Raising a lower bound one three-body moment at a time: 4 electrons in 4 orbitals of nitroxyl with its N–O bond stretched to 1.35 Å

Nitroxyl (HNO, SMILES N=O), with its N–O bond stretched from 1.20 to 1.35 Å. We keep 4 electrons in 4 delocalized RHF/cc-pVDZ orbitals, named by their main parts, and freeze the other 12. Filled in the mean field: 1 = sp(N) + σ(N–O), 2 = sp(N) − σ(N–O). Empty: 3 = π*(N–O), 4 = σ*(N–O).

Let a_p and b_p remove an up and a down electron from orbital p, and E_pq = a_p†a_q + b_p†b_q. Then H = Σ h_pq E_pq + ½ Σ (pq|rs) (E_pq E_rs − δ_qr E_ps) is defined by these rounded integrals, with h_pq = h_qp and (pq|rs) = (qp|rs) = (rs|pq). Any others are set to zero. That can drop small repulsion integrals, apart from their mean field, which we add to h. With that and the rounding, this H is only a model of the active space. Energies are in millihartree.
h11 = −2926, h22 = −2385, h33 = −2085, h44 = −1809, h12 = −20, h14 = −234, h24 = 11
(11|11) = 787, (11|22) = 559, (11|33) = 584, (11|44) = 722, (22|22) = 720, (22|33) = 540, (22|44) = 552, (33|33) = 592, (33|44) = 592, (44|44) = 727
(12|12) = 84, (13|13) = 36, (14|14) = 175, (23|23) = 48, (24|24) = 76, (34|34) = 36
(11|12) = −59, (11|14) = 28, (11|24) = 59, (22|12) = 78, (22|14) = 86, (22|24) = −63, (33|12) = −7, (33|14) = 24, (33|24) = 11, (44|12) = −63, (44|14) = −3, (44|24) = 45
(12|14) = 66, (12|24) = −35, (13|23) = 22, (13|34) = 11, (14|24) = −66, (23|34) = 14

E₀ is the lowest energy of this finite-basis H for N↑ = 2 up and N↓ = 2 down electrons. Write u_p = a_p†a_p and d_p = b_p†b_p for the occupations. ⟨H⟩ is linear in the moments, the expectation values of normal-ordered products, which make up the reduced density matrices (RDMs). As H is real, we can take the state to be real, so that a product and its adjoint have the same moment. We also average every state over exchanging up and down, so that ⟨d1⟩ = ⟨u1⟩ and so on. Minimizing ⟨H⟩ over all values of the moments that meet a chosen set of necessary conditions is a semidefinite program, and gives a lower bound (the variational 2-RDM method, or bootstrap).

The N-representability conditions that we impose are:
- Sum rules: ⟨(N↑ − 2)X⟩ = ⟨(N↓ − 2)X⟩ = 0, where X is 1, a_p†a_q or b_p†b_q.
- Products of occupations have the moments of some probability distribution over determinants. Any other moment has the box bounds ±0.5.
- The square O†O has ⟨O†O⟩ ≥ 0 for every real combination O of the operators in a chosen basis, so that their moment matrix ⟨A†B⟩ is positive semidefinite. It has a block for each way of changing N↑ and N↓, up to exchanging them: a†a (with b†b and 1), a†b, aa, ba, a†a†, a†b†, a and a†. Complete blocks give the P (pair), Q (hole pair) and G (particle–hole) conditions.

This H is small enough to diagonalize, so we do that first. To make a trial state, we take the main kets of the exact lowest state, and optimize and round their amplitudes. This trial state, which we don't normalize, gives an upper bound. In its kets, pq creates the singlet pair a_p†b_q† + a_q†b_p†, and pp creates a_p†b_p†.
ψ = 50|11 22⟩ − 4|22 44⟩ − 3|11 33⟩ − 2|11 44⟩ − 2|12 44⟩ + |12 33⟩ − |22 33⟩
Its energy is U ≈ −7073.733, and its correlation energy, counted from its first ket, is 27. The orbitals hold 1.98, 1.99, 0.01 and 0.02 electrons. By the gap we mean U minus the lower bound, and by a gain or loss a rise or fall of the lower bound.

Let T be a product that moves one or two electrons, and let Π project on a pattern of occupations of some spin orbitals that T leaves alone, its spectators. The Cauchy–Schwarz inequality gives |⟨ΠT⟩| ≤ √(⟨ΠT†T⟩⟨ΠTT†⟩), which is the condition from a 2×2 moment matrix. For T = a1†a2, say, T†T = u2(1 − u1) and TT† = u1(1 − u2). So the right side has the probabilities of the determinants that ΠT acts on and leads to, and our distribution gives both. With one spectator for a T that moves two electrons, or two for a T that moves one, the left sides for all the patterns share a single new three-body moment z: the average of T times the spectators' occupations. Each confines z to an interval, and if the intervals don't meet, the minimizer is ruled out.

We start with an empty basis. We also impose all these inequalities whose left sides have only one- and two-body moments: those with no spectator, and with one for a T that moves one electron, leaving out any whose ΠT vanishes on every determinant. The bound is then −7157.9.

At each step we add one three-body moment with its inequalities. A candidate's conflict is the highest lower end of its intervals minus the lowest upper end, which is never positive in a true state. We work it out for every new moment whose patterns can all occur. Where it is positive, we shortlist the moments with the largest conflicts, the best by a cheap score that uses ψ, and a few at random. We try each candidate by solving again, and keep the best. Those that we show or work through are picked afterwards: the winner, and a random sample of the others. Choices are made before rounding, and ties or very near ties are broken arbitrarily. Gains, losses and computed bounds follow from the rounded gaps, so a very small gain or loss shows as zero. Moments, matrix entries, weights and other diagnostics are each rounded from unrounded values, so they can disagree in the last digits, or show as zero when small. Numbers are computed in floating point unless they are called proved. Proved bounds are rounded outwards, and the windows between them come from the printed numbers, as do percentages. By the minimizer we mean the optimal moments, taken near their analytic centre if they aren't unique.

Step 1. The gap is 84.2. We try 17 candidates, and show 7.
The off-diagonal moments that lower the minimizer's energy most, relative to ψ, are ⟨a1†b1†b4a4⟩ = −0.20 (−0.08 in ψ; coefficient 350 in ⟨H⟩, counting every term with this moment), ⟨a1†b2†b4a4⟩ = 0.19 (0.04 in ψ; coefficient −264 in ⟨H⟩), ⟨a2†b2†b4a4⟩ = −0.18 (−0.04 in ψ; coefficient 152 in ⟨H⟩) and ⟨u2a1†a4⟩ = −0.04 (0.00 in ψ; coefficient 484 in ⟨H⟩).
The minimizer's likeliest determinants, leaving out mirror images, have these probabilities (and in ψ): u1u2d1d2 0.83 (0.98), u1u2d1d3 0.058 (0.0000), u3u4d3d4 0.041 (0.0000), u1u3d1d3 0.0016 (0.0035), u1u2d3d4 0.0014 (0.0000), u2u4d3d4 0.0011 (0.0000), u1u2d2d3 0.0004 (0.0000).
(a) Take T = a1†b2†b4a4 and z = ⟨d1T⟩. The minimizer has ⟨T⟩ = 0.193 (0.04 in ψ; coefficient −264 in ⟨H⟩).
For d1 = 1, |z| ≤ √(0 × 0.89) = 0.000.
For d1 = 0, |⟨T⟩ − z| ≤ √(0.042 × 0.00044) = 0.004, so 0.189 ≤ z ≤ 0.197.
The conflict is 0.189, and adding z gains 35.0.
(b) Take T = a2†b3†b4a3 and z = ⟨d2T⟩. The minimizer has ⟨T⟩ = −0.0083 (0.000 in ψ; coefficient 56 in ⟨H⟩).
For d2 = 1, |z| ≤ √(0.0012 × 0.00044) = 0.0007.
For d2 = 0, |⟨T⟩ − z| ≤ √(0 × 0.058) = 0.0000, so −0.0083 ≤ z ≤ −0.0083.
The conflict is 0.0076, and adding z gains 0.3.
Other candidates:
T | spectators | conflict | gain
a1†b1†b3a3 | u4 | 0.18 | 11.1
a1†b2†b4a4 | u2 | 0.11 | 19.9
a1†b2†b4a4 | d3 | 0.19 | 35.0
a2†b2†b4a4 | u1 | 0.18 | 20.8
a2†b2†b4a4 | u3 | 0.18 | 20.8
We keep T = a1†b2†b4a4 with spectator d1.

Step 2. The gap is 49.2. We try 15 candidates, and show 7.
(a) Take T = a1†b2†b3a3 and z = ⟨u2T⟩. The minimizer has ⟨T⟩ = −0.149 (−0.02 in ψ; coefficient 88 in ⟨H⟩).
For u2 = 1, |z| ≤ √(0.00170 × 0.85) = 0.038.
For u2 = 0, |⟨T⟩ − z| ≤ √(0.024 × 0.0018) = 0.007, so −0.156 ≤ z ≤ −0.142.
The conflict is 0.104, and adding z gains 7.3.
(b) Take T = a2†b2†b4a4 and z = ⟨u1T⟩. The minimizer has ⟨T⟩ = −0.159 (−0.04 in ψ; coefficient 152 in ⟨H⟩).
For u1 = 1, |z| ≤ √(0.00248 × 0.85) = 0.046.
For u1 = 0, |⟨T⟩ − z| ≤ √(0.027 × 0.0020) = 0.007, so −0.166 ≤ z ≤ −0.152.
The conflict is 0.106, and adding z gains 13.6.
Other candidates:
T | spectators | conflict | gain
a1†a2 | d2, d3 | 0.0082 | 1.6
a1†a4 | u3, d4 | 0.062 | 8.7
a1†b1†b3a3 | u4 | 0.14 | 8.0
a1†b2†b3a3 | d1 | 0.10 | 7.3
a2†b2†b4a4 | u3 | 0.11 | 13.6
We keep T = a2†b2†b4a4 with spectator u1.

Step 3. The gap is 35.6. We try 19 candidates, and show 10.
Off the diagonal, the energy is lowered most by ⟨u2a1†a4⟩ = −0.06 (0.00 in ψ; coefficient 484 in ⟨H⟩), ⟨a1†b1†b4a4⟩ = −0.14 (−0.08 in ψ; coefficient 350 in ⟨H⟩), ⟨d2a1†a4⟩ = −0.06 (0.00 in ψ; coefficient 344 in ⟨H⟩) and ⟨a1†b2†b4a4⟩ = 0.08 (0.04 in ψ; coefficient −264 in ⟨H⟩).
Take T = a1†a4 and z = ⟨u2d4T⟩. The minimizer has ⟨T⟩ = −0.023 (0.000 in ψ; coefficient −936 in ⟨H⟩), ⟨u2T⟩ = −0.062 (0.00 in ψ; coefficient 484 in ⟨H⟩) and ⟨d4T⟩ = 0.005 (0.000 in ψ; coefficient −12 in ⟨H⟩).
For u2 = 1 and d4 = 1, |z| ≤ √(0.0043 × 0.00081) = 0.002.
For u2 = 1 and d4 = 0, |⟨u2T⟩ − z| ≤ √(0 × 0.90) = 0.000, so −0.062 ≤ z ≤ −0.062.
For u2 = 0 and d4 = 1, |⟨d4T⟩ − z| ≤ √(0.023 × 0) = 0.000, so 0.005 ≤ z ≤ 0.005.
For u2 = 0 and d4 = 0, |⟨T⟩ − ⟨u2T⟩ − ⟨d4T⟩ + z| ≤ √(0.00081 × 0.064) = 0.007, so −0.041 ≤ z ≤ −0.027.
The conflict is 0.067, and adding z gains 7.5.
Other candidates:
T | spectators | conflict | gain
a1†a4 | u2, d3 | 0.036 | 1.2
a1†a4 | u3, d2 | 0.042 | 3.1
a1†a4 | u3, d4 | 0.067 | 7.5
a1†a4 | d2, d4 | 0.035 | 5.4
a2†a4 | d3, d4 | 0.020 | 0.7
a1†b1†b3a3 | u4 | 0.12 | 5.9
a1†b2†b3a3 | u2 | 0.088 | 5.4
a1†b2†b3a3 | d1 | 0.088 | 5.4
a1†b2†b3a3 | d4 | 0.088 | 5.4
We keep T = a1†a4 with spectators u2 and d4.

Step 4. The gap is 28.12. We try 14 candidates, and show 10.
The minimizer's likeliest determinants, leaving out mirror images, have these probabilities (and in ψ): u1u2d1d2 0.90 (0.98), u1u2d1d3 0.026 (0.0000), u3u4d3d4 0.011 (0.0000), u1u3d1d3 0.0089 (0.0035), u2u4d2d4 0.0044 (0.0063), u1u4d3d4 0.0031 (0.0000), u1u3d3d4 0.0024 (0.0000).
(a) Take T = a1†a4 and z = ⟨d1d4T⟩. The minimizer has ⟨T⟩ = 0.01047 (0.000 in ψ; coefficient −936 in ⟨H⟩), ⟨d1T⟩ = 0.00427 (0.000 in ψ; coefficient 112 in ⟨H⟩) and ⟨d4T⟩ = 0.00815 (0.000 in ψ; coefficient −12 in ⟨H⟩).
For d1 = 1 and d4 = 1, |z| ≤ √(0.0045 × 0) = 0.00000.
For d1 = 1 and d4 = 0, |⟨d1T⟩ − z| ≤ √(0.003276 × 0.9592) = 0.05606, so −0.05179 ≤ z ≤ 0.06033.
For d1 = 0 and d4 = 1, |⟨d4T⟩ − z| ≤ √(0.01580 × 0.003276) = 0.00719, so 0.00096 ≤ z ≤ 0.01534.
For d1 = 0 and d4 = 0, |⟨T⟩ − ⟨d1T⟩ − ⟨d4T⟩ + z| ≤ √(0.000470 × 0.00379) = 0.00133, so 0.00062 ≤ z ≤ 0.00328.
The conflict is 0.00096, and adding z gains 0.08.
(b) Take T = a1†b2†b3a3 and z = ⟨u2T⟩. The minimizer has ⟨T⟩ = −0.120 (−0.02 in ψ; coefficient 88 in ⟨H⟩).
For u2 = 1, |z| ≤ √(0.00219 × 0.90) = 0.044.
For u2 = 0, |⟨T⟩ − z| ≤ √(0.014 × 0.0014) = 0.004, so −0.124 ≤ z ≤ −0.116.
The conflict is 0.072, and adding z gains 4.31.
Other candidates:
T | spectators | conflict | gain
a1†a4 | u3, d3 | 0.0093 | 0.14
a1†a4 | d2, d4 | 0.010 | 1.88
a1†b1†b3a3 | u2 | 0.081 | 4.16
a1†b1†b4a4 | u2 | 0.039 | 4.15
a1†b1†b4a4 | u3 | 0.039 | 4.15
a1†b2†b3a3 | u4 | 0.071 | 4.31
a1†b2†b3a3 | d1 | 0.055 | 3.40
a1†b2†b4a4 | u3 | 0.016 | 0.16
We keep T = a1†b2†b3a3 with spectator u2.

Step 5. The gap is 23.81. We try 16 candidates, and show 8.
Off the diagonal, the energy is lowered most by ⟨a1†b1†b4a4⟩ = −0.114 (−0.079 in ψ; coefficient 350 in ⟨H⟩), ⟨a2†b2†b3a3⟩ = −0.15 (−0.06 in ψ; coefficient 96 in ⟨H⟩), ⟨a1†b2†b4a4⟩ = 0.072 (0.039 in ψ; coefficient −264 in ⟨H⟩) and ⟨d2a1†a4⟩ = −0.018 (0.000 in ψ; coefficient 344 in ⟨H⟩).
(a) Take T = a1†a2 and z = ⟨u4d3T⟩. The minimizer has ⟨T⟩ = 0.0074 (0.003 in ψ; coefficient −80 in ⟨H⟩), ⟨u4T⟩ = −0.0084 (0.005 in ψ; coefficient 12 in ⟨H⟩) and ⟨d3T⟩ = −0.0053 (−0.002 in ψ; coefficient −28 in ⟨H⟩).
For u4 = 1 and d3 = 1, |z| ≤ √(0.00023 × 0.0026) = 0.0008.
For u4 = 1 and d3 = 0, |⟨u4T⟩ − z| ≤ √(0.0099 × 0.00439) = 0.0066, so −0.0150 ≤ z ≤ −0.0018.
For u4 = 0 and d3 = 1, |⟨d3T⟩ − z| ≤ √(0.00544 × 0.0234) = 0.0113, so −0.0166 ≤ z ≤ 0.0060.
For u4 = 0 and d3 = 0, |⟨T⟩ − ⟨u4T⟩ − ⟨d3T⟩ + z| ≤ √(0.00066 × 0.0174) = 0.0034, so −0.0245 ≤ z ≤ −0.0177.
The conflict is 0.0169, and adding z gains 1.65.
(b) Take T = a1†a4 and z = ⟨d2d4T⟩. The minimizer has ⟨T⟩ = 0.0028 (0.0000 in ψ; coefficient −936 in ⟨H⟩), ⟨d2T⟩ = −0.0182 (0.000 in ψ; coefficient 344 in ⟨H⟩) and ⟨d4T⟩ = 0.0065 (0.000 in ψ; coefficient −12 in ⟨H⟩).
For d2 = 1 and d4 = 1, |z| ≤ √(0.0077 × 0.00023) = 0.0013.
For d2 = 1 and d4 = 0, |⟨d2T⟩ − z| ≤ √(0.001959 × 0.928) = 0.0426, so −0.0608 ≤ z ≤ 0.0244.
For d2 = 0 and d4 = 1, |⟨d4T⟩ − z| ≤ √(0.0106 × 0.00209) = 0.0047, so 0.0018 ≤ z ≤ 0.0112.
For d2 = 0 and d4 = 0, |⟨T⟩ − ⟨d2T⟩ − ⟨d4T⟩ + z| ≤ √(0.00125 × 0.0350) = 0.0066, so −0.0211 ≤ z ≤ −0.0079.
The conflict is 0.0097, and adding z gains 1.77.
Other candidates:
T | spectators | conflict | gain
a1†a2 | u3, d3 | 0.017 | 1.65
a2†a4 | d1, d4 | 0.010 | 1.17
a1†b1†b3a3 | u2 | 0.051 | 1.99
a1†b1†b4a2 | u3 | 0.012 | 1.89
a1†b1†b4a4 | u2 | 0.015 | 1.21
a1†b2†b4a4 | u2 | 0.013 | 0.16
We keep T = a1†b1†b3a3 with spectator u2.

Step 6. The gap is 21.82. We try 15 candidates, and show 9.
(a) Take T = a1†a2 and z = ⟨d2d3T⟩. The minimizer has ⟨T⟩ = 0.0053 (0.0031 in ψ; coefficient −80 in ⟨H⟩), ⟨d2T⟩ = −0.0112 (0.003 in ψ; coefficient 312 in ⟨H⟩) and ⟨d3T⟩ = −0.0062 (−0.002 in ψ; coefficient −28 in ⟨H⟩).
For d2 = 1 and d3 = 1, |z| ≤ √(0.00126 × 0.0040) = 0.0022.
For d2 = 1 and d3 = 0, |⟨d2T⟩ − z| ≤ √(0.00827 × 0.0182) = 0.0123, so −0.0235 ≤ z ≤ 0.0011.
For d2 = 0 and d3 = 1, |⟨d3T⟩ − z| ≤ √(0.00688 × 0.0254) = 0.0132, so −0.0194 ≤ z ≤ 0.0070.
For d2 = 0 and d3 = 0, |⟨T⟩ − ⟨d2T⟩ − ⟨d3T⟩ + z| ≤ √(0.00262 × 0.0032) = 0.0029, so −0.0256 ≤ z ≤ −0.0198.
The conflict is 0.0176, and adding z gains 2.94.
(b) Take T = a1†b1†b4a2 and z = ⟨u4T⟩. The minimizer has ⟨T⟩ = −0.0202 (0.000 in ψ; coefficient 264 in ⟨H⟩).
For u4 = 1, |z| ≤ √(0.010 × 0) = 0.0000.
For u4 = 0, |⟨T⟩ − z| ≤ √(0.00057 × 0.0373) = 0.0046, so −0.0248 ≤ z ≤ −0.0156.
The conflict is 0.0156, and adding z gains 2.65.
Other candidates:
T | spectators | conflict | gain
a1†a2 | u3, d3 | 0.020 | 1.61
a1†a2 | u3, d4 | 0.021 | 2.40
a1†a2 | u4, d3 | 0.020 | 1.61
a1†a2 | u4, d4 | 0.021 | 2.40
a1†a4 | d1, d3 | 0.0045 | 0.15
a1†a4 | d2, d3 | 0.0068 | 1.13
a1†b3†b2a3 | u2 | 0.0049 | 0.30
We keep T = a1†a2 with spectators d2 and d3.

Step 7. The gap is 18.88. We try 17 candidates, and show 6.
Off the diagonal, the energy is lowered most by ⟨a1†a4⟩ = 0.010 (0.000 in ψ; coefficient −936 in ⟨H⟩), ⟨a1†b1†b4a4⟩ = −0.104 (−0.079 in ψ; coefficient 350 in ⟨H⟩), ⟨a2†b2†b3a3⟩ = −0.14 (−0.06 in ψ; coefficient 96 in ⟨H⟩) and ⟨a1†b2†b4a4⟩ = 0.066 (0.039 in ψ; coefficient −264 in ⟨H⟩).
The minimizer's likeliest determinants, leaving out mirror images, have these probabilities (and in ψ): u1u2d1d2 0.91 (0.98), u1u3d1d3 0.019 (0.0035), u1u2d1d3 0.015 (0.0000), u2u4d2d4 0.0048 (0.0063), u1u3d2d3 0.0045 (0.0004), u1u4d3d4 0.0034 (0.0000), u2u4d3d4 0.0029 (0.0000).
(a) Take T = a1†b1†b4a2 and z = ⟨u3T⟩. The minimizer has ⟨T⟩ = −0.0162 (0.000 in ψ; coefficient 264 in ⟨H⟩).
For u3 = 1, |z| ≤ √(0 × 0.034) = 0.0000.
For u3 = 0, |⟨T⟩ − z| ≤ √(0.0077 × 0) = 0.0000, so −0.0162 ≤ z ≤ −0.0162.
The conflict is 0.0162, and adding z gains 2.15.
(b) Take T = a1†b4†b2a2 and z = ⟨d3T⟩. The minimizer has ⟨T⟩ = 0.00380 (0.000 in ψ; coefficient −140 in ⟨H⟩).
For d3 = 1, |z| ≤ √(0.002359 × 0.00438) = 0.00321.
For d3 = 0, |⟨T⟩ − z| ≤ √(0 × 0.0017) = 0.00000, so 0.00380 ≤ z ≤ 0.00380.
The conflict is 0.00059, and adding z gains 0.05.
Other candidates:
T | spectators | conflict | gain
a1†a2 | u3, d2 | 0.010 | 0.22
a1†a4 | d2, d3 | 0.0049 | 0.87
a1†b1†b4a4 | u3 | 0.0083 | 0.68
a1†b2†b4a2 | u3 | 0.0086 | 0.62
We keep T = a1†b1†b4a2 with spectator u3.

Step 8. The gap is 16.73. We try 14 candidates, and show 8.
(a) Take T = a1†a4 and z = ⟨d2d4T⟩. The minimizer has ⟨T⟩ = 0.0071 (0.000 in ψ; coefficient −936 in ⟨H⟩), ⟨d2T⟩ = −0.0102 (0.000 in ψ; coefficient 344 in ⟨H⟩) and ⟨d4T⟩ = 0.0046 (0.000 in ψ; coefficient −12 in ⟨H⟩).
For d2 = 1 and d4 = 1, |z| ≤ √(0.0036 × 0.000035) = 0.0004.
For d2 = 1 and d4 = 0, |⟨d2T⟩ − z| ≤ √(0.001215 × 0.942) = 0.0338, so −0.0440 ≤ z ≤ 0.0236.
For d2 = 0 and d4 = 1, |⟨d4T⟩ − z| ≤ √(0.0093 × 0.00159) = 0.0038, so 0.0008 ≤ z ≤ 0.0084.
For d2 = 0 and d4 = 0, |⟨T⟩ − ⟨d2T⟩ − ⟨d4T⟩ + z| ≤ √(0.00099 × 0.0273) = 0.0052, so −0.0179 ≤ z ≤ −0.0075.
The conflict is 0.0083, and adding z gains 1.48.
(b) Take T = a1†b3†b4a3 and z = ⟨d1T⟩. The minimizer has ⟨T⟩ = −0.0076 (0.000 in ψ; coefficient 44 in ⟨H⟩).
For d1 = 1, |z| ≤ √(0.00241 × 0.0131) = 0.0056.
For d1 = 0, |⟨T⟩ − z| ≤ √(0.0020 × 0) = 0.0000, so −0.0076 ≤ z ≤ −0.0076.
The conflict is 0.0020, and adding z gains 0.08.
Other candidates:
T | spectators | conflict | gain
a1†a2 | u3, d4 | 0.011 | 0.65
a2†a4 | u1, d1 | 0.011 | 0.22
a2†a4 | u3, d1 | 0.011 | 0.22
a1†b1†b4a4 | u3 | 0.023 | 1.12
a2†b2†b3a3 | u4 | 0.014 | 0.38
a1†b3†b4a3 | d2 | 0.0020 | 0.08
We keep T = a1†a4 with spectators d2 and d4.

Step 9. The gap is 15.25. We try 15 candidates, and show 9.
Off the diagonal, the energy is lowered most by ⟨a2†b2†b3a3⟩ = −0.13 (−0.06 in ψ; coefficient 96 in ⟨H⟩), ⟨a1†b2†b4a4⟩ = 0.062 (0.039 in ψ; coefficient −264 in ⟨H⟩), ⟨u2a1†a4⟩ = −0.011 (0.000 in ψ; coefficient 484 in ⟨H⟩) and ⟨a2†b2†b4a4⟩ = −0.070 (−0.039 in ψ; coefficient 152 in ⟨H⟩).
(a) Take T = a2†a4 and z = ⟨u1d1T⟩. The minimizer has ⟨T⟩ = −0.0053 (0.000 in ψ; coefficient 44 in ⟨H⟩), ⟨u1T⟩ = 0.0025 (0.0000 in ψ; coefficient −28 in ⟨H⟩) and ⟨d1T⟩ = −0.0101 (0.000 in ψ; coefficient 236 in ⟨H⟩).
For u1 = 1 and d1 = 1, |z| ≤ √(0.003149 × 0.945) = 0.0546.
For u1 = 1 and d1 = 0, |⟨u1T⟩ − z| ≤ √(0.0035 × 0) = 0.0000, so 0.0025 ≤ z ≤ 0.0025.
For u1 = 0 and d1 = 1, |⟨d1T⟩ − z| ≤ √(0.00399 × 0.0042) = 0.0041, so −0.0142 ≤ z ≤ −0.0060.
For u1 = 0 and d1 = 0, |⟨T⟩ − ⟨u1T⟩ − ⟨d1T⟩ + z| ≤ √(0.0047 × 0.00282) = 0.0036, so −0.0059 ≤ z ≤ 0.0013.
The conflict is 0.0085, and adding z gains 0.20.
(b) Take T = a1†b1†b4a4 and z = ⟨u2T⟩. The minimizer has ⟨T⟩ = −0.0916 (−0.079 in ψ; coefficient 350 in ⟨H⟩).
For u2 = 1, |z| ≤ √(0.004862 × 0.944) = 0.0677.
For u2 = 0, |⟨T⟩ − z| ≤ √(0.00383 × 0.0208) = 0.0089, so −0.1005 ≤ z ≤ −0.0827.
The conflict is 0.0150, and adding z gains 0.68.
Other candidates:
T | spectators | conflict | gain
a1†a2 | u3, d2 | 0.0076 | 0.11
a1†a2 | u3, d4 | 0.012 | 0.53
a1†a2 | u4, d2 | 0.0076 | 0.11
a1†a2 | u4, d4 | 0.012 | 0.53
a2†b2†b3a3 | u1 | 0.010 | 0.32
a2†b2†b3a3 | u4 | 0.010 | 0.32
a1†b3†b2a3 | u2 | 0.0021 | 0.12
We keep T = a1†b1†b4a4 with spectator u2.

Step 10. The gap is 14.57. We try 15 candidates, and show 7.
The minimizer's likeliest determinants, leaving out mirror images, have these probabilities (and in ψ): u1u2d1d2 0.94 (0.98), u1u3d1d3 0.017 (0.0035), u2u4d2d4 0.0076 (0.0063), u1u2d1d3 0.0048 (0.0000), u1u3d2d3 0.0035 (0.0004), u1u4d3d4 0.0031 (0.0000), u1u4d1d4 0.0015 (0.0016).
(a) Take T = a1†a2 and z = ⟨u3d4T⟩. The minimizer has ⟨T⟩ = 0.0054 (0.0031 in ψ; coefficient −80 in ⟨H⟩), ⟨u3T⟩ = 0.0127 (−0.002 in ψ; coefficient −116 in ⟨H⟩) and ⟨d4T⟩ = 0.0079 (0.0047 in ψ; coefficient −252 in ⟨H⟩).
For u3 = 1 and d4 = 1, |z| ≤ √(0.0012 × 0.0012) = 0.0012.
For u3 = 1 and d4 = 0, |⟨u3T⟩ − z| ≤ √(0.00493 × 0.0249) = 0.0111, so 0.0016 ≤ z ≤ 0.0238.
For u3 = 0 and d4 = 1, |⟨d4T⟩ − z| ≤ √(0.0085 × 0.00517) = 0.0066, so 0.0013 ≤ z ≤ 0.0145.
For u3 = 0 and d4 = 0, |⟨T⟩ − ⟨u3T⟩ − ⟨d4T⟩ + z| ≤ √(0.00034 × 0.00090) = 0.0006, so 0.0146 ≤ z ≤ 0.0158.
The conflict is 0.0134, and adding z gains 0.38.
(b) Take T = a1†b2†b4a4 and z = ⟨u2T⟩. The minimizer has ⟨T⟩ = 0.060 (0.039 in ψ; coefficient −264 in ⟨H⟩).
For u2 = 1, |z| ≤ √(0.00093 × 0.94) = 0.030.
For u2 = 0, |⟨T⟩ − z| ≤ √(0.0031 × 0.0083) = 0.005, so 0.055 ≤ z ≤ 0.065.
The conflict is 0.025, and adding z gains 0.47.
Other candidates:
T | spectators | conflict | gain
a1†a2 | u3, d1 | 0.0071 | 0.10
a1†a2 | d1, d2 | 0.0084 | 0.07
a1†a4 | u2, d1 | 0.0023 | 0.03
a1†b2†b4a4 | u3 | 0.025 | 0.47
a2†b2†b3a3 | u1 | 0.0012 | 0.07
We keep T = a1†b2†b4a4 with spectator u2.

Step 11. The gap is 14.10. We try 15 candidates, and show 6.
Off the diagonal, the energy is lowered most by ⟨a2†b2†b3a3⟩ = −0.13 (−0.06 in ψ; coefficient 96 in ⟨H⟩), ⟨u2a1†a4⟩ = −0.012 (0.000 in ψ; coefficient 484 in ⟨H⟩), ⟨a2†b2†b4a4⟩ = −0.068 (−0.039 in ψ; coefficient 152 in ⟨H⟩) and ⟨a1†b2†b3a3⟩ = −0.07 (−0.02 in ψ; coefficient 88 in ⟨H⟩).
Take T = a1†a2 and z = ⟨d3d4T⟩. The minimizer has ⟨T⟩ = 0.0036 (0.0031 in ψ; coefficient −80 in ⟨H⟩), ⟨d3T⟩ = 0.0082 (−0.002 in ψ; coefficient −28 in ⟨H⟩) and ⟨d4T⟩ = 0.0097 (0.005 in ψ; coefficient −252 in ⟨H⟩).
For d3 = 1 and d4 = 1, |z| ≤ √(0.0018 × 0.00160) = 0.0017.
For d3 = 1 and d4 = 0, |⟨d3T⟩ − z| ≤ √(0.00513 × 0.0210) = 0.0104, so −0.0022 ≤ z ≤ 0.0186.
For d3 = 0 and d4 = 1, |⟨d4T⟩ − z| ≤ √(0.0096 × 0.00667) = 0.0080, so 0.0017 ≤ z ≤ 0.0177.
For d3 = 0 and d4 = 0, |⟨T⟩ − ⟨d3T⟩ − ⟨d4T⟩ + z| ≤ √(0 × 0.0054) = 0.0000, so 0.0143 ≤ z ≤ 0.0143.
The conflict is 0.0126, and adding z gains 0.10.
Other candidates:
T | spectators | conflict | gain
a1†a2 | u3, d1 | 0.0066 | 0.09
a1†a2 | u3, d4 | 0.017 | 0.41
a1†a2 | u4, d4 | 0.017 | 0.41
a1†a2 | d1, d2 | 0.013 | 0.13
a1†a4 | d3, d4 | 0.015 | 0.03
We keep T = a1†a2 with spectators u3 and d4.

Step 12. The gap is 13.69. We try 15 candidates, and show 8.
(a) Take T = a1†a4 and z = ⟨d3d4T⟩. The minimizer has ⟨T⟩ = −0.011 (0.000 in ψ; coefficient −936 in ⟨H⟩), ⟨d3T⟩ = 0.009 (0.000 in ψ; coefficient 96 in ⟨H⟩) and ⟨d4T⟩ = 0.005 (0.000 in ψ; coefficient −12 in ⟨H⟩).
For d3 = 1 and d4 = 1, |z| ≤ √(0.00061 × 0.00062) = 0.001.
For d3 = 1 and d4 = 0, |⟨d3T⟩ − z| ≤ √(0.0026 × 0.025) = 0.008, so 0.001 ≤ z ≤ 0.017.
For d3 = 0 and d4 = 1, |⟨d4T⟩ − z| ≤ √(0.011 × 0.0017) = 0.004, so 0.001 ≤ z ≤ 0.009.
For d3 = 0 and d4 = 0, |⟨T⟩ − ⟨d3T⟩ − ⟨d4T⟩ + z| ≤ √(0 × 0.95) = 0.000, so 0.025 ≤ z ≤ 0.025.
The conflict is 0.024, and adding z gains 0.07.
(b) Take T = a1†b4†b2a2 and z = ⟨u4T⟩. The minimizer has ⟨T⟩ = 0.00175 (0.0000 in ψ; coefficient −140 in ⟨H⟩).
For u4 = 1, |z| ≤ √(0 × 0.0046) = 0.00000.
For u4 = 0, |⟨T⟩ − z| ≤ √(0.000588 × 0.00062) = 0.00060, so 0.00115 ≤ z ≤ 0.00235.
The conflict is 0.00115, and adding z gains 0.11.
Other candidates:
T | spectators | conflict | gain
a1†a4 | u2, d1 | 0.0032 | 0.04
a1†a4 | d1, d2 | 0.024 | 0.06
a2†a4 | u3, d1 | 0.0053 | 0.18
a1†b1†b2a2 | u3 | 0.0046 | 0.61
a2†b3†b4a3 | d2 | 0.0012 | 0.06
a1†b4†b2a4 | d1 | 0.00064 | 0.06
We keep T = a1†b1†b2a2 with spectator u3.

Step 13. The gap is 13.08. We try 15 candidates, and show 9.
Off the diagonal, the energy is lowered most by ⟨u2a1†a4⟩ = −0.018 (0.000 in ψ; coefficient 484 in ⟨H⟩), ⟨a2†b2†b3a3⟩ = −0.13 (−0.06 in ψ; coefficient 96 in ⟨H⟩), ⟨d2a1†a4⟩ = −0.017 (0.000 in ψ; coefficient 344 in ⟨H⟩) and ⟨a2†b2†b4a4⟩ = −0.070 (−0.039 in ψ; coefficient 152 in ⟨H⟩).
The minimizer's likeliest determinants, leaving out mirror images, have these probabilities (and in ψ): u1u2d1d2 0.94 (0.98), u1u3d1d3 0.016 (0.0035), u2u4d2d4 0.0068 (0.0063), u1u2d1d3 0.0050 (0.0000), u1u4d1d4 0.0043 (0.0016), u1u3d2d3 0.0029 (0.0004), u1u4d2d4 0.0024 (0.0016).
(a) Take T = a1†a4 and z = ⟨d3d4T⟩. The minimizer has ⟨T⟩ = −0.010 (0.000 in ψ; coefficient −936 in ⟨H⟩), ⟨d3T⟩ = 0.009 (0.000 in ψ; coefficient 96 in ⟨H⟩) and ⟨d4T⟩ = 0.004 (0.000 in ψ; coefficient −12 in ⟨H⟩).
For d3 = 1 and d4 = 1, |z| ≤ √(0.00062 × 0.00074) = 0.001.
For d3 = 1 and d4 = 0, |⟨d3T⟩ − z| ≤ √(0.0024 × 0.024) = 0.008, so 0.001 ≤ z ≤ 0.017.
For d3 = 0 and d4 = 1, |⟨d4T⟩ − z| ≤ √(0.011 × 0.0015) = 0.004, so 0.000 ≤ z ≤ 0.008.
For d3 = 0 and d4 = 0, |⟨T⟩ − ⟨d3T⟩ − ⟨d4T⟩ + z| ≤ √(0 × 0.95) = 0.000, so 0.023 ≤ z ≤ 0.023.
The conflict is 0.022, and adding z gains 0.06.
(b) Take T = a2†a4 and z = ⟨d2d3T⟩. The minimizer has ⟨T⟩ = −0.0032 (0.0000 in ψ; coefficient 44 in ⟨H⟩), ⟨d2T⟩ = 0.0049 (0.000 in ψ; coefficient −252 in ⟨H⟩) and ⟨d3T⟩ = −0.0003 (0.00000 in ψ; coefficient 44 in ⟨H⟩).
For d2 = 1 and d3 = 1, |z| ≤ √(0.0012 × 0.0011) = 0.0011.
For d2 = 1 and d3 = 0, |⟨d2T⟩ − z| ≤ √(0.004062 × 0.942) = 0.0619, so −0.0570 ≤ z ≤ 0.0668.
For d2 = 0 and d3 = 1, |⟨d3T⟩ − z| ≤ √(0.00147 × 0.0092) = 0.0037, so −0.0040 ≤ z ≤ 0.0034.
For d2 = 0 and d3 = 0, |⟨T⟩ − ⟨d2T⟩ − ⟨d3T⟩ + z| ≤ √(0.0050 × 0.00102) = 0.0023, so 0.0055 ≤ z ≤ 0.0101.
The conflict is 0.0044, and adding z gains 0.98.
Other candidates:
T | spectators | conflict | gain
a1†a2 | u3, d2 | 0.00025 | 0.07
a1†a4 | u2, d1 | 0.0027 | 0.03
a2†a4 | u1, d1 | 0.0055 | 0.21
a2†a4 | u3, d1 | 0.0055 | 0.21
a1†b2†b3a3 | d4 | 0.0034 | 0.02
a1†b4†b2a2 | u3 | 0.0016 | 0.17
a2†b4†b3a3 | u1 | 0.0059 | 0.31
We keep T = a2†a4 with spectators d2 and d3.

Step 14. The gap is 12.10. We try 15 candidates, and show 8.
(a) Take T = a1†b2†b1a4 and z = ⟨u2T⟩. The minimizer has ⟨T⟩ = −0.00371 (0.000 in ψ; coefficient 264 in ⟨H⟩).
For u2 = 1, |z| ≤ √(0.0028 × 0) = 0.00000.
For u2 = 0, |⟨T⟩ − z| ≤ √(0.001304 × 0.00337) = 0.00210, so −0.00581 ≤ z ≤ −0.00161.
The conflict is 0.00161, and adding z gains 0.31.
(b) Take T = a1†b2†b4a2 and z = ⟨u3T⟩. The minimizer has ⟨T⟩ = 0.00457 (0.000 in ψ; coefficient −140 in ⟨H⟩).
For u3 = 1, |z| ≤ √(0.000819 × 0.00424) = 0.00186.
For u3 = 0, |⟨T⟩ − z| ≤ √(0.00289 × 0.001384) = 0.00200, so 0.00257 ≤ z ≤ 0.00657.
The conflict is 0.00071, and adding z gains 0.08.
Other candidates:
T | spectators | conflict | gain
a1†a2 | u3, d3 | 0.00035 | 0.01
a1†a4 | u2, d1 | 0.0022 | 0.04
a1†a4 | u3, d1 | 0.0022 | 0.04
a2†a4 | d2, d4 | 0.0027 | 0.15
a1†b2†b1a4 | u3 | 0.0016 | 0.31
a3†b4†b3a4 | u2 | 0.00042 | 0.03
We keep T = a1†b2†b1a4 with spectator u2.

Step 15. The gap is 11.79. We try 14 candidates, and show 10.
Off the diagonal, the energy is lowered most by ⟨a2†b2†b3a3⟩ = −0.13 (−0.06 in ψ; coefficient 96 in ⟨H⟩), ⟨u2a1†a4⟩ = −0.013 (0.000 in ψ; coefficient 484 in ⟨H⟩), ⟨d2a1†a4⟩ = −0.014 (0.000 in ψ; coefficient 344 in ⟨H⟩) and ⟨a2†b2†b4a4⟩ = −0.065 (−0.039 in ψ; coefficient 152 in ⟨H⟩).
(a) Take T = a1†a4 and z = ⟨d3d4T⟩. The minimizer has ⟨T⟩ = −0.0062 (0.000 in ψ; coefficient −936 in ⟨H⟩), ⟨d3T⟩ = 0.0074 (0.000 in ψ; coefficient 96 in ⟨H⟩) and ⟨d4T⟩ = 0.0042 (0.000 in ψ; coefficient −12 in ⟨H⟩).
For d3 = 1 and d4 = 1, |z| ≤ √(0.00062 × 0.00095) = 0.0008.
For d3 = 1 and d4 = 0, |⟨d3T⟩ − z| ≤ √(0.00200 × 0.0200) = 0.0063, so 0.0011 ≤ z ≤ 0.0137.
For d3 = 0 and d4 = 1, |⟨d4T⟩ − z| ≤ √(0.0102 × 0.00161) = 0.0041, so 0.0001 ≤ z ≤ 0.0083.
For d3 = 0 and d4 = 0, |⟨T⟩ − ⟨d3T⟩ − ⟨d4T⟩ + z| ≤ √(0.0000564 × 0.95) = 0.0073, so 0.0105 ≤ z ≤ 0.0251.
The conflict is 0.0097, and adding z gains 0.03.
(b) Take T = a2†b4†b3a3 and z = ⟨u1T⟩. The minimizer has ⟨T⟩ = −0.0143 (0.000 in ψ; coefficient 56 in ⟨H⟩).
For u1 = 1, |z| ≤ √(0.0180 × 0.00138) = 0.0050.
For u1 = 0, |⟨T⟩ − z| ≤ √(0.00177 × 0.0089) = 0.0040, so −0.0183 ≤ z ≤ −0.0103.
The conflict is 0.0053, and adding z gains 0.28.
Other candidates:
T | spectators | conflict | gain
a1†a4 | d1, d2 | 0.010 | 0.02
a1†a4 | d1, d3 | 0.00059 | 0.01
a2†a4 | u3, d1 | 0.0041 | 0.10
a2†a4 | d1, d3 | 0.0025 | 0.13
a2†a4 | d2, d4 | 0.0025 | 0.13
a2†b2†b3a3 | u4 | 0.0015 | 0.11
a1†b4†b2a4 | d3 | 0.00026 | 0.04
a2†b4†b3a3 | u4 | 0.0053 | 0.28
We keep T = a2†b4†b3a3 with spectator u1.

With 15 three-body moments, the bound is −7085.24 and the gap is 11.51. We stop here to keep the program small. This is what each of the earlier moments is now worth:
T | spectators | gain when added | loss if removed now
a1†b2†b4a4 | d1 | 35.0 | 4.42
a2†b2†b4a4 | u1 | 13.6 | 1.48
a1†a4 | u2, d4 | 7.5 | 1.01
a1†b2†b3a3 | u2 | 4.31 | 0.90
a1†b1†b3a3 | u2 | 1.99 | 0.64
a1†a2 | d2, d3 | 2.94 | 1.17
a1†b1†b4a2 | u3 | 2.15 | 1.79
a1†a4 | d2, d4 | 1.48 | 0.72
a1†b1†b4a4 | u2 | 0.68 | 1.78
a1†b2†b4a4 | u2 | 0.47 | 0.73
a1†a2 | u3, d4 | 0.41 | 0.49
a1†b1†b2a2 | u3 | 0.61 | 0.60
a2†a4 | d2, d3 | 0.98 | 1.00
a1†b2†b1a4 | u2 | 0.31 | 0.28
Adding all the 225 other such moments whose patterns can all occur would leave a gap of 10.54.
For comparison, complete P, Q and G conditions with our distribution over determinants but none of these inequalities would leave a gap of 1.567. Adding the T1 and T2 conditions as well, ⟨O†O + OO†⟩ ≥ 0 for every cubic O, would leave 0.496.

The sum-of-squares certificate for the conditions that we chose, rounded to rational numbers and verified in exact arithmetic, proves E₀ ≥ −7085.25.

With the trial state, we have proved −7085.25 ≤ E₀ ≤ −7073.73, a window of 11.52, or 43% of ψ's correlation energy. Our earlier diagonalization gave E₀ ≈ −7074.23, so the lower bound is off by 11.02 and the upper by 0.50.